A waveguide of width 5 with three bulges

x | 0 | 1 | 3 | 6 | 7 | 9 | 11 | 14 | 20 | 22 | 25 | 27
ceiling | 5 | 7 | 4 | 5 | 6 | 6 | 7 | 4 | 4 | 0 | −3 | −3
floor | 0 | 1 | 0 | −2 | −1 | −2 | −3 | −3 | −5 | −6 | −7 | −8

Two hard walls run straight between these heights, and level beyond them. Bound the eigenvalues λₙ of −∇² below the continuum.

Bounds are rounded outwards (lower ones down, upper ones up), and all levels with the potential V are rounded down. Gaps and percentages come from the printed numbers.

The continuum's edge is π²/25 = 0.3947842. A cross-section of width w costs at least V = π²/w², so the lowest level of −f″ + Vf is a lower bound. Trial states f(x) times the local transverse ground state instead see W = V + (π²(a² + ab + b²)/3 + (a − b)²/4)/w², where a and b are the floor's and ceiling's slopes. So every level of −f″ + Wf is an upper bound (Born–Huang).

x | w | a, b | Ww²
0 to 1 | 5 to 6 | 1, 2 | 10π²/3 + 1/4 = 33.15
1 to 3 | 6 to 4 | −1/2, −3/2 | 25π²/12 + 1/4 = 20.81
3 to 6 | 4 to 7 | −2/3, 1/3 | 10π²/9 + 1/4 = 11.22
6 to 7 | 7 | 1, 1 | 2π² = 19.74
7 to 9 | 7 to 8 | −1/2, 0 | 13π²/12 + 1/16 = 10.75
9 to 11 | 8 to 10 | −1/2, 1/2 | 13π²/12 + 1/4 = 10.94
11 to 14 | 10 to 7 | 0, −1 | 4π²/3 + 1/4 = 13.41
14 to 20 | 7 to 9 | −1/3, 0 | 28π²/27 + 1/36 = 10.26
20 to 22 | 9 to 6 | −1/2, −2 | 11π²/4 + 9/16 = 27.70
22 to 25 | 6 to 4 | −1/3, −1 | 40π²/27 + 1/9 = 14.73
25 to 27 | 4 to 5 | −1/2, 0 | 13π²/12 + 1/16 = 10.75

At the energy edge − κ², the solution that decays on the left starts with f′/f = κ. By Sturm, a level lies lower exactly if f has a node or ends with f′/f < −κ. In unit steps, integrate with each step's least V at κ = 0.49, and with its largest W at κ = 0.41. The integration carries unrounded values.

to x | w there | least V | f′/f | largest W | f′/f
1 | 6 | 0.274 | 0.411 | 1.326 | 0.941
2 | 5 | 0.274 | 0.377 | 0.832 | 0.810
3 | 4 | 0.395 | 0.444 | 1.301 | 1.005
4 | 5 | 0.395 | 0.472 | 0.701 | 0.757
5 | 6 | 0.274 | 0.404 | 0.449 | 0.565
6 | 7 | 0.201 | 0.322 | 0.312 | 0.418
7 | 7 | 0.201 | 0.279 | 0.403 | 0.419
8 | 15/2 | 0.175 | 0.235 | 0.219 | 0.290
9 | 8 | 0.154 | 0.190 | 0.191 | 0.196
10 | 9 | 0.122 | 0.131 | 0.171 | 0.116
11 | 10 | 0.099 | 0.066 | 0.135 | 0.020
12 | 9 | 0.099 | 0.008 | 0.166 | −0.042
13 | 8 | 0.122 | −0.025 | 0.210 | −0.062
14 | 7 | 0.154 | −0.026 | 0.274 | −0.017
15 | 22/3 | 0.184 | 0.002 | 0.209 | −0.035
16 | 23/3 | 0.168 | 0.016 | 0.191 | −0.073
17 | 8 | 0.154 | 0.015 | 0.175 | −0.137
18 | 25/3 | 0.142 | 0.002 | 0.160 | −0.238
19 | 26/3 | 0.131 | −0.021 | 0.148 | −0.422
20 | 9 | 0.122 | −0.056 | 0.137 | −0.911
21 | 15/2 | 0.122 | −0.094 | 0.493 | −4.1
22 | 6 | 0.175 | −0.081 | 0.770 | node
23 | 16/3 | 0.274 | 0.037 | 0.518 | –
24 | 14/3 | 0.347 | 0.210 | 0.677 | –
25 | 4 | 0.453 | 0.405 | 0.921 | –
26 | 9/2 | 0.487 | 0.516 | 0.672 | –
27 | 5 | 0.395 | 0.500 | 0.531 | –

The first ends above −0.49 with no node, so no level is below 0.1546. The second has a node, so λ₁ ≤ 0.2267. These and finer steps give these levels, where with V only the first is a bound:

step | levels with V | with W
1 | 0.1618, 0.2252, 0.3269, 0.39269 | 0.2232, 0.3070
1/4 | 0.1708, 0.2358, 0.3475 | 0.2105, 0.2935
1/32 | 0.1736, 0.2392, 0.3536 | 0.2070, 0.2900

Cutting off a lead 1.5 widths down with a Robin wall of coefficient κ leaves a tail that costs at least its threshold minus κ². So λₙ is at least the smaller of that and the cut region's n-th level, which finite elements bound by Lehmann–Goerisch. The same functions, with tails that decay at the rate κ, give upper bounds. Binding is the edge minus the upper bound.

n | κ | lower | upper | binding/edge | gap/binding
1 | 0.4467 | 0.195195 | 0.195196 | 50.6% | 0.00050%
2 | 0.3493 | 0.272679 | 0.272681 | 30.9% | 0.0016%

Neumann cuts at x = 0 and 27 leave level 3 at or above 0.3999, so exactly two levels lie below the edge. Of the binding energies of the first two, in steps of 1/32, V gives 111% and 127%, and W gives 94% and 86%. The stepped V also has one spurious level.